Temple and Schur bounds for Cr₄ as a square

All 4 sites are Cr³⁺ (s = 3/2). H = Σ J Sᵢ·Sⱼ over 4 bonds (model values, cm⁻¹):
J = 4 on 1–2, 1–4, 2–3
J = 3 on 3–4
Bound E(S), the lowest energy of total spin S, and find the ground state's spin.

Bounds are rounded outwards (lower ones down, upper ones up), and the terms of Schur's sum are rounded up. Errors and differences come from the printed numbers.

With S(…) summing spins, H is H₀ = 4 S(1,3)·S(2,4) plus V = −S₃·S₄. If S(1,3) and S(2,4) have spins a and b, H₀ has Kambe's levels ε = −2 a(a+1) − 2 b(b+1) + 2 S(S+1). Also −S₃·S₄ ≥ −(3/2)×(3/2) = −2.25.

By Weyl, a sector's nth level is at least its nth ε − 2.25; ρ is this bound for n = 2. Its first Kambe state has ⟨H⟩ = η ≥ E, where each bond of V adds J × projection factors × the dot product of the groups it joins. V's squared elements w to other states follow from 6j symbols, and only nonzero ones are listed. Temple gives E ≥ η − Σw/(ρ − η) if η < ρ. The Schur complement gives E ≥ L if L < ρ and Σ w/(ε − 2.25 − L) ≤ η − L.

S = 0, 4 multiplets: (a, b) = (3, 3) at ε = −48, (2, 2) at −24, (1, 1) at −8, (0, 0) at 0.
  η = −48 − 1×(1/2)×(1/2)×(−12) = −45, and ρ = −26.25.
  To (2, 2) at −24: w = 63/80 = 0.7875
  Temple: E ≥ −45 − 0.7875/18.75 ≥ −45.0420.
  Schur: L = −45.042 works, as 0.7875/18.792 ≤ 0.041907 ≤ 0.042.

S = 1, 9 multiplets: (a, b) = (3, 3) at ε = −44, (2, 3) at −32, (3, 2) at −32, (2, 2) at −20, …
  η = −44 − 1×(1/2)×(1/2)×(−11) = −41.25, and ρ = −34.25.
  To (2, 3) at −32: w = 1/4 = 0.25
  To (3, 2) at −32: w = 1/4 = 0.25
  To (2, 2) at −20: w = 7/10 = 0.7
  Temple: E ≥ −41.25 − 1.2/7 ≥ −41.4215.
  Schur: L = −41.357 works, as 0.25/7.107 + 0.25/7.107 + 0.7/19.107 ≤ 0.03518 + 0.03518 + 0.03664 = 0.107 ≤ 0.107.

Diagonalization certifies −45.035046 ≤ E(0) ≤ −45.035045. Errors from that upper end, relative to η − E ≈ −45 + 45.035045 = 0.035045, with Schur and Ritz keeping the lowest Kambe states exactly:
  Weyl: ≥ −50.25 (14881%)
  Temple: ≥ −45.0420 (20%)
  1 state: ≥ −45.042 (20%), ≤ −45 (100%)
  2 states: ≥ −45.035053 (0.023%), ≤ −45.034945 (0.29%)
  3 states: ≥ −45.035046 (<0.01%), ≤ −45.035045 (<0.01%)
With the true second level, about −22.626, in place of ρ, Temple's formula would give −45 − 0.7875/22.374 ≈ −45.03520, an error of 0.44%.

For other spins Weyl gives E(2) ≥ −38.25 from (3, 3), E(3) ≥ −26.25 from (3, 3), E(4) ≥ −10.25 from (3, 3), and no less for the rest. So S = 0 is lowest, by between −41.357 + 45.035045 = 3.678045 and −41.25 + 45.035046 = 3.785046 cm⁻¹.